The C2–S3 π bond order in the tetrathiafulvalene radical cation from energy bounds alone

The tetrathiafulvalene radical cation, C₆H₄S₄⁺, has the SMILES C1=CSC(=C2SC=CS2)S1 when neutral, whose order numbers its heavy atoms. It is held planar, with these (y, z) in Å and their images under y → −y and z → −z: C1 (0.67, −3.14), S3 (−1.43, −1.62), C4 (0, −0.70). Hydrogens lie on the outer bisectors, with C–H = 1.09 Å. Ĥ is the Coulomb Hamiltonian of 9 of its 13 valence π electrons (94 electrons in all are frozen) in 8 orbitals: π₃² π₄² π₅² π₆² π₇¹ of Hartree–Fock (ROHF) in 6-31G, and the 3 virtual π combinations closest to the STO-3G space. Its rounded integrals define a finite-basis problem, not the continuum one. Energies are in mEh, with totals counted from E(ROHF) = −1818.989 Eh. The spin-averaged Fock levels are π₃ −595, π₄ −585, π₅ −572, π₆ −507, π₇ −306 (18% each on C4 and C5), π₈ 38 (38% each on C4 and C5), π₉ 81 and π₁₀ 82. Percentages are uncertified weights of orbitals on atoms and, below, of vectors in excitations i → a of the ROHF determinant (only the largest are listed).

ψ is the lowest of 588 ²B₃u states (in D₂h), and A is the C2–S3 π bond order, ½(u†v + v†u) summed over spin, for their atomic p_x orbitals u and v, averaged over its D₂h images. Operators are projected on these states. Atomic orbitals are the valence STO-3G functions, projected on all valence π orbitals, inactive ones included, and Löwdin-orthogonalized. Enclose ⟨A⟩ in ψ from the concavity of the lowest energy of Ĥ + λA, using a sharp floor under the second level and these trial states, found anew at each λ in fixed orbitals: Ritz vectors in the Hartree–Fock determinant's Krylov spaces. Bounds are rounded outwards. Widths are taken from the printed bounds; other table entries, intermediate steps and diagnostics use unrounded values.

As exceptions, the worked example's bounds on ⟨A⟩, its δ, each λ* and ratios quoted in the text come from the printed numbers. The Ritz bound U is rounded up, and Temple's L down.

Shell by shell, ROHF gives 0.35738 (frozen electrons) − 2×0.00588 (π₃) + 2×0.06682 (π₄) + 2×0.07006 (π₅) − 2×0.09901 (π₆) − 0.05920 (π₇) ≈ 0.362. A's spectrum lies between A₋ = −0.62 and A₊ = 0.87. With ψ as a trial state, the lowest ²B₃u level of Ĥ + λ(A − 0.36) obeys E₀(λ) ≤ E₀(0) + λ(⟨A⟩ − 0.36). So ⟨A⟩ is enclosed by a Ritz bound U ≥ E₀(0) and Temple's L = E − σ²/(β − E) ≤ E₀(±λ), where E and σ are a trial state's mean energy and spread. β is the second level (at λ = 0, 83% π₃ → π₇) rounded down, and is proved by an untimed Cholesky factorization after lifting the lowest state. λ is in mEh.

Krylov 4 (4 functions) has U = −44.696. At λ = 50, L = −44.7161 − 7.5354²/(153 + 44.7161) ≈ −45.004, so ⟨A⟩ ≥ 0.36 + (−45.004 + 44.696)/50 ≈ 0.353. At λ = −50, L = −45.3440 − 10.912²/(154 + 45.3440) ≈ −45.942, so ⟨A⟩ ≤ 0.36 + (−44.696 + 45.942)/50 ≈ 0.385.
λ | E | σ | β | L | ⟨A⟩
−200 | −51.249 | 21.7 | 152 | −53.557 | ≤ 0.405
−100 | −46.657 | 14.4 | 153 | −47.696 | ≤ 0.390
−50 | −45.344 | 10.9 | 154 | −45.942 | ≤ 0.385
−20 | −44.875 | 9.19 | 154 | −45.300 | ≤ 0.391
−10 | −44.772 | 8.72 | 154 | −45.155 | ≤ 0.406
0 | −44.696 | 8.31 | 154 | −45.044 | –
10 | −44.646 | 7.98 | 154 | −44.967 | ≥ 0.332
20 | −44.623 | 7.73 | 153 | −44.926 | ≥ 0.348
50 | −44.716 | 7.54 | 153 | −45.004 | ≥ 0.353
100 | −45.419 | 9.10 | 153 | −45.837 | ≥ 0.348
200 | −49.025 | 16.6 | 150 | −50.409 | ≥ 0.331

Summed over excited states, the uncertified curvature −E₀″(0) is χ = 2×0.0899²/199 (83% π₃ → π₇) + 2×0.104²/327 (78% π₆ → π₈) + 2×0.104²/417 (29% π₅ → π₁₀) + 2×0.111²/492 (25% π₄ π₆ → π₇ π₁₀) + … ≈ 0.000298. If the uncertainty δ = U − L(0) = 0.348 and χ stayed constant, ±λ would give a width of 2δ/λ + χλ, which is least, 0.029, at λ* = √(0.696/0.000298) ≈ 48. Of the actual 0.032, rounding aside, about 48% comes from curvature, 40% from the errors of L and the rest from the error of U. Upper bounds E cannot replace L: doing so at λ = ±5 would claim [0.36563, 0.36697], and miss the true 0.36777.

For each trial space, trying round λ in a range set by λ*, the excitation gap and A's spread, and with the width in units of 0.00562, the distance from ROHF's 0.36215 to the uncertified true 0.36777:
trial | dimension | ms each | δ | λ* | best λ tried | lower | upper | width
ROHF | 1 | <0.1 | 230 | 1200 | ±500 | −0.4 | A₊ | 230
Krylov 2 | 2 | 0.5 | 17 | 340 | ±200 | 0.23 | 0.50 | 48
Krylov 4 | 4 | 0.9 | 0.35 | 48 | ±50 | 0.353 | 0.385 | 5.7
Krylov 6 | 6 | 1 | 0.045 | 17 | ±20 | 0.363 | 0.374 | 2.0
Krylov 8 | 8 | 2 | 0.0069 | 6.8 | ±5 | 0.3657 | 0.3701 | 0.78
Krylov 12 | 12 | 2 | 0.00016 | 1.0 | ±1 | 0.36746 | 0.36809 | 0.11

From Krylov 4 to Krylov 12, δ shrinks 2200-fold and the width 51-fold. The ROHF value, 0.362149, is first excluded by Krylov 6, and Krylov 12 proves that correlation in this space raises ⟨A⟩ by 0.00531 to 0.00595. Of the uncertified shift, 0.00562, changes of occupation (chiefly π₃ −0.042, π₆ −0.044, π₈ +0.019, π₉ +0.042 and π₁₀ +0.042) supply −0.00276. The other 0.00838 is off-diagonal, A_pq times the density matrix, with its largest terms from π₃–π₇ (2×0.0801×0.0192 ≈ 0.0031), π₅–π₁₀ (2×0.104×0.0118 ≈ 0.0025) and π₄–π₉ (2×0.106×0.00958 ≈ 0.0020).